Envelope bounds from Coulomb and oscillator tangents

(a) A particle in two dimensions has H = −∇² + V with V = 2r² − 1/(2r) + ln(r² + 2)/2 (ħ²/2m = 1). E(n, ℓ) is the level with n radial nodes and angular momentum ℓ. Enclose E(0, 0), E(1, 0) and E(1, 5).
(b) As in (a), with V = 2r² − 2/r + ln(r² + 2)/2.

Bounds are rounded outwards (lower ones down, upper ones up). Percentage gaps come from the rounded numbers as printed.

(a) Here V′ = 4r + 1/(2r²) + r/(r² + 2), and
  (r²V′)′ = 12r² + r²(r² + 6)/(r² + 2)² ≥ 0
  (V′/r)′ = −2r/(r² + 2)² − 3/(2r⁴) ≤ 0
So V is convex in −1/r and concave in r². It lies above each tangent A − Z/r, with levels A − Z²/(2n + 2ℓ + 1)², and below each tangent B + ω²r², with levels B + ω(4n + 2ℓ + 2).

E(0, 0). The best Coulomb contact solves r³V′ = 1/2, near r = 0.489. At r = 1/2, Z = r²V′ = 19/18 and A = V + rV′ = 29/18 + ln(9/4)/2, so E ≥ 29/18 + ln(9/4)/2 − (19/18)² > 0.90. For the oscillator r³V′ = 2 near 0.779. At r = 2/3, ω² = V′/(2r) = 1073/352 and B = V − rV′/2 = ln(22/9)/2 − 107/88, so E ≤ ln(22/9)/2 − 107/88 + 2√(1073/352) < 2.73.

E(1, 0). The best Coulomb contact solves r³V′ = 9/2, near r = 0.981. At r = 1, Z = r²V′ = 29/6 and A = V + rV′ = 19/3 + (1/2) ln 3, so E ≥ 19/3 + (1/2) ln 3 − (29/18)² > 4.28. For the oscillator r³V′ = 18 near 1.42. At r = 3/2, ω² = V′/(2r) = 1006/459 and B = V − rV′/2 = ln(17/4)/2 − 13/17, so E ≤ ln(17/4)/2 − 13/17 + 6√(1006/459) < 8.85.

E(1, 5). The best Coulomb contact solves r³V′ = 169/2, near r = 2.12. At r = 11/5, Z = r²V′ = 1908733/42750 and A = V + rV′ = 127171/4275 + ln(171/25)/2, so E ≥ 127171/4275 + ln(171/25)/2 − (1908733/555750)² > 18.91. For the oscillator r³V′ = 128 near 2.35. At r = 5/2, ω² = V′/(2r) = 8566/4125 and B = V − rV′/2 = ln(33/4)/2 − 112/165, so E ≤ ln(33/4)/2 − 112/165 + 16√(8566/4125) < 23.44.

The bounds, and their gap as a share of the state's kinetic energy, are
level | lower | upper | numerical (uncertified) | kinetic energy (uncertified) | gap
E(0, 0) | 0.90 | 2.73 | 2.139 | 1.84 | 99.5%
E(1, 0) | 4.28 | 8.85 | 8.333 | 4.57 | 100%
E(1, 5) | 18.91 | 23.44 | 23.344 | 11.5 | 39%

(b) Here V′ = 4r + 2/r² + r/(r² + 2), and
  (r²V′)′ = 12r² + r²(r² + 6)/(r² + 2)² ≥ 0
  (V′/r)′ = −2r/(r² + 2)² − 6/r⁴ ≤ 0
So V is convex in −1/r and concave in r².

E(0, 0). The best Coulomb contact solves r³V′ = 1/2, near r = 0.242. At r = 1/4, Z = r²V′ = 1093/528 and A = V + rV′ = 107/264 + ln(33/16)/2, so E ≥ 107/264 + ln(33/16)/2 − (1093/528)² > −3.6. For the oscillator r³V′ = 2 near 0.637. At r = 1/2, ω² = V′/(2r) = 92/9 and B = V − rV′/2 = ln(9/4)/2 − 109/18, so E ≤ ln(9/4)/2 − 109/18 + 2√(92/9) < 0.8.

E(1, 0). The best Coulomb contact solves r³V′ = 9/2, near r = 0.889. At r = 4/5, Z = r²V′ = 17498/4125 and A = V + rV′ = 3368/825 + ln(66/25)/2, so E ≥ 3368/825 + ln(66/25)/2 − (17498/12375)² > 2.5. For the oscillator r³V′ = 18 near 1.38. At r = 3/2, ω² = V′/(2r) = 1108/459 and B = V − rV′/2 = ln(17/4)/2 − 77/34, so E ≤ ln(17/4)/2 − 77/34 + 6√(1108/459) < 7.8.

E(1, 5). The best Coulomb contact solves r³V′ = 169/2, near r = 2.10. At r = 2, Z = r²V′ = 106/3 and A = V + rV′ = 74/3 + (1/2) ln 6, so E ≥ 74/3 + (1/2) ln 6 − (106/39)² > 18.1. For the oscillator r³V′ = 128 near 2.34. At r = 5/2, ω² = V′/(2r) = 8764/4125 and B = V − rV′/2 = ln(33/4)/2 − 521/330, so E ≤ ln(33/4)/2 − 521/330 + 16√(8764/4125) < 22.8.

The bounds, and their gap as a share of the state's kinetic energy, are
level | lower | upper | numerical (uncertified) | kinetic energy (uncertified) | gap
E(0, 0) | −3.6 | 0.8 | −2.99 | 5.03 | 87%
E(1, 0) | 2.5 | 7.8 | 5.74 | 5.27 | 101%
E(1, 5) | 18.1 | 22.8 | 22.59 | 11.7 | 40%